Euler–Rayleigh sums for a finite-range well in three dimensions

(a) A particle in three dimensions has H = p² − λv, with ħ = 1, v = 1 − r⁴ for r < 1 and v = 0 beyond. Enclose the coupling λ₁ above which it has a negative level with angular momentum ℓ = 1. Also bound the next such coupling λ₂ with the same symmetry.
(b) As in (a), with ℓ = 3.

Bounds are rounded outwards (lower ones down, upper ones up). Gaps and percentages come from the rounded numbers as printed.

(a) Writing ψ = rYf(r), with Y a spherical harmonic, makes f a radial function in 5 dimensions, with ∇²f = f″ + 4f′/r and weight r⁴. At zero energy f ∝ 1/r³ outside, so f′(1) = −3f(1). The regular solution of −∇²f = λvf is Σ(−λ)ᵏfₖ, with f₀ = 1, and each rⁿ in vfₖ puts rⁿ⁺²/((n + 2)(n + 5)) into fₖ₊₁. With cₖ = fₖ(1) + fₖ′(1)/3, Σ(−λ)ᵏcₖ is entire of order ½ and equals Π(1 − λ/λⱼ). Newton's identities give sₖ = Σλⱼ⁻ᵏ, and sₖ^(−1/k) < λ₁ < sₖ₋₁/sₖ.

Order 1:
  f₁ = r²/10 − r⁶/54
  c₁ = 1/6 − 1/18 = 1/9
  s₁ = c₁ = 1/9
so λ₁ ≥ 9.

Order 2:
  f₂ = r⁴/280 − 2r⁸/1485 + r¹²/9720
  c₂ = 1/120 − 2/405 + 1/1944 = 19/4860
  s₂ = c₁s₁ − 2c₂ = 1/81 − 19/2430 = 11/2430
so λ₁ ≥ 14.86 and λ₁ ≤ 24.55.

Order 3:
  f₃ = r⁶/15120 − 409r¹⁰/10810800 + 31r¹⁴/5089392 − r¹⁸/3674160
  c₃ = 1/5040 − 409/2494800 + 31/898128 − 1/524880 = 3389/50519700
  s₃ = c₁s₂ − c₂s₁ + 3c₃ = 11/21870 − 19/43740 + 3389/16839900 = 1136/4209975
so λ₁ ≥ 15.47 and λ₁ ≤ 16.78.

So 15.47 ≤ λ₁ ≤ 16.78, a gap of 8.4% of λ₁ itself. Numerically (uncertified) λ₁ ≈ 15.593. On the same scale the lower bounds 9.00, 14.86 and 15.47 miss it by 42%, 4.7% and 0.79%, and the upper bounds 24.55 and 16.78 by 57% and 7.6%.

Removing the first term from s₂, which works best, gives λ₂ ≥ (11/2430 − 1/16.78²)^(−1/2) ≥ 32, against about 57.0 (uncertified).

(b) Writing ψ = r³Yf(r), with Y a spherical harmonic, makes f a radial function in 9 dimensions, with ∇²f = f″ + 8f′/r and weight r⁸. At zero energy f ∝ 1/r⁷ outside, so f′(1) = −7f(1). The regular solution of −∇²f = λvf is Σ(−λ)ᵏfₖ, with f₀ = 1, and each rⁿ in vfₖ puts rⁿ⁺²/((n + 2)(n + 9)) into fₖ₊₁. With cₖ = fₖ(1) + fₖ′(1)/7, Σ(−λ)ᵏcₖ is entire of order ½ and equals Π(1 − λ/λⱼ).

Order 1:
  f₁ = r²/18 − r⁶/78
  c₁ = 1/14 − 1/42 = 1/21
  s₁ = c₁ = 1/21
so λ₁ ≥ 21.

Order 2:
  f₂ = r⁴/792 − r⁸/1755 + r¹²/17784
  c₂ = 1/504 − 1/819 + 1/6552 = 1/1092
  s₂ = c₁s₁ − 2c₂ = 1/441 − 1/546 = 5/11466
so λ₁ ≥ 47.8 and λ₁ ≤ 109.2.

Order 3:
  f₃ = r⁶/61776 − 283r¹⁰/26254800 + 167r¹⁴/78427440 − r¹⁸/8002800
  c₃ = 1/33264 − 283/10810800 + 167/26142480 − 1/2240784 = 10597/1078377300
  s₃ = c₁s₂ − c₂s₁ + 3c₃ = 5/240786 − 1/22932 + 10597/359459100 = 464/69894825
so λ₁ ≥ 53.2 and λ₁ ≤ 65.7.

So 53.2 ≤ λ₁ ≤ 65.7, a gap of 23% of λ₁ itself. Numerically (uncertified) λ₁ ≈ 55.15. On the same scale the lower bounds 21.0, 47.8 and 53.2 miss it by 62%, 13% and 3.5%, and the upper bounds 109.2 and 65.7 by 98% and 19%.

Removing the first term from s₂, which works best, gives λ₂ ≥ (5/11466 − 1/65.7²)^(−1/2) ≥ 69.9, against about 123.1 (uncertified).